Order of two Bloch levels at Γ in a hexagonal lattice with space group P6̄m2

A particle in the infinite continuum has H = −∇² + V, with

V = −0.1 C₁ + 0.1 C₂
C₁ = sin x − sin y − sin(x − y)
C₂ = [sin x − sin y − sin(x − y)] cos z

The coordinates are the phases bᵢ·r of the cell's reciprocal basis, so ∇² = ∂x² + ∂x∂y + ∂y² + 1.5∂z², with energies in units of ħ²b₁²/2m. Reciprocal vectors G = (h, j, l) have integer entries, and |G|² = h² + hj + j² + 1.5l².

At Bloch vector k = (0, 0, 0), sector A is even under (x, y, z) → (−y, −x, z), and odd under (−x + y, −x, −z). Sector B is even under (−x + y, y, z) and (−y, x − y, −z). Bound their lowest levels, E_A and E_B, and Δ = E_B − E_A.

Bounds are rounded outwards (lower ones down, upper ones up), and each term in a sum's upper bound is rounded up. Percentages and bounds on Δ come from the printed numbers.

Term by term V ≥ −(0.1×3 + 0.1×3) = −0.6, and subdividing the cell proves V ≥ v = −0.52.

Sector A has symmetrized waves of kinetic energy 1.5, 2.5, 2.5, …, of which three are needed.

function | kinetic energy t | mean square
f₁ = sin z | 1.5 | 1/2
f₂ = [sin x − sin y − sin(x − y)] sin z | 2.5 | 3/4
f₃ = [sin x − sin y − sin(x − y)] sin 2z | 7 | 3/4

C₁f₁ = f₂
C₂f₁ = (1/2) f₃
Vf₁ = −0.1 f₂ + 0.05 f₃

So f₁ has energy θ = 1.5, and squared couplings (after normalization) w₂ = 0.1²×(3/2) = 0.015 and w₃ = 0.05²×(3/2) = 0.00375. Orthogonal to f₁, H ≥ t + v ≥ 2.5 − 0.52 = 1.98. By the Schur complement, any E below 1.98 with Σ w/(t + v − E) ≤ θ − E is a lower bound. At E = 1.469 the sum is 0.015/0.511 + 0.00375/5.011 ≤ 0.0294 + 0.0008 = 0.0302, and θ − E = 0.031, so E_A ≥ 1.469. Temple's inequality, with variance Σw = 0.01875 and the second level at least 1.98, gives 1.5 − 0.01875/0.48 ≥ 1.460. V averages 0 in f₂, so f₁ + u f₂ has energy (1.5 − 0.3 u + 3.75 u²)/(1 + 1.5 u²), and u = 0.099 gives E_A ≤ 1.486.

Sector B starts at t = 0, 1, 1, …, of which three are needed.

function | t | mean square
g₁ = 1 | 0 | 1
g₂ = sin x − sin y − sin(x − y) | 1 | 3/2
g₃ = [sin x − sin y − sin(x − y)] cos z | 2.5 | 3/4

C₁g₁ = g₂
C₂g₁ = g₃
Vg₁ = −0.1 g₂ + 0.1 g₃

Here θ = 0, and w₂ = 0.1²×(3/2) = 0.015 and w₃ = 0.1²×(3/4) = 0.0075. E must stay below 1 − 0.52 = 0.48. At E = −0.034 the sum is 0.015/0.514 + 0.0075/2.014 ≤ 0.0292 + 0.0038 = 0.0330, and θ − E = 0.034, so E_B ≥ −0.034. Temple's inequality, with variance Σw = 0.0225, gives 0 − 0.0225/0.48 ≥ −0.047. V averages 0 in g₂, so g₁ + u g₂ has energy (−0.3 u + 1.5 u²)/(1 + 1.5 u²), and u = 0.099 gives E_B ≤ −0.014.

So far −1.52 ≤ Δ ≤ −1.483, which already puts B lower. Now let P project on a sector's n functions of least kinetic energy, listed above or not. Ritz's upper bound ignores the rest. Schur's lower bound keeps the couplings to them, but lowers V to −0.52 among them. Aronszajn's lowers W = V + 0.52 ≥ 0 to WP(PWP)⁻¹PW, and also bounds the second level, which Temple's inequality needs.

sector | n | Ritz (upper) | Schur | Aronszajn | Temple | (upper − best lower)/splitting | time
A | 1 | 1.500 | 1.469 | 1.471 | 1.460 | 1.9% | 4 ms
A | 3 | 1.48508 | 1.48422 | 1.48422 | 1.48062 | 0.057% | 4 ms
A | 7 | 1.48501 | 1.48422 | 1.48423 | 1.48075 | 0.052% | 5 ms
A | 16 | 1.48429367 | 1.48429355 | 1.48429355 | 1.48429218 | 8.0×10⁻⁶% | 4 ms
B | 1 | 0.000 | −0.033 | −0.032 | −0.047 | 2.1% | 5 ms
B | 3 | −0.0149 | −0.0190 | −0.0189 | −0.0240 | 0.27% | 5 ms
B | 7 | −0.018195 | −0.018259 | −0.018258 | −0.018476 | 0.0042% | 5 ms
B | 17 | −0.01825138 | −0.01825192 | −0.01825191 | −0.01825638 | 3.5×10⁻⁵% | 6 ms

Hence −1.50254558 ≤ Δ ≤ −1.50254493, and B is lower. Among all the levels at this k (uncertified), E_A is band 8 and E_B is band 1.

First-order perturbation theory gives Δ = −1.5. Second order gives 1.5 − 0.015/1 − 0.00375/5.5 ≈ 1.484318 for A, which is provably too high, by about 0.0016% of |Δ|. For B it gives 0 − 0.015/1 − 0.0075/2.5 ≈ −0.018000, which is provably too high, by about 0.017% of |Δ|.

Against E_B ≈ −0.01825188 (from a more precise calculation), at n = 7 the Ritz value, −0.01819570, is 0.00005618 too high and the Schur bound, −0.01825872, is 0.00000684 too low. The omitted part of the state has mean kinetic energy 4.5 and mean potential −0.04 (uncertified), where the bound assumes −0.52. Giving every omitted function the least of their kinetic energies, 4, makes the Schur bound −0.01826909, which multiplies its error by 2.5. Using the floor −0.6 instead makes the Schur bound −0.01826001, which multiplies its error by 1.2.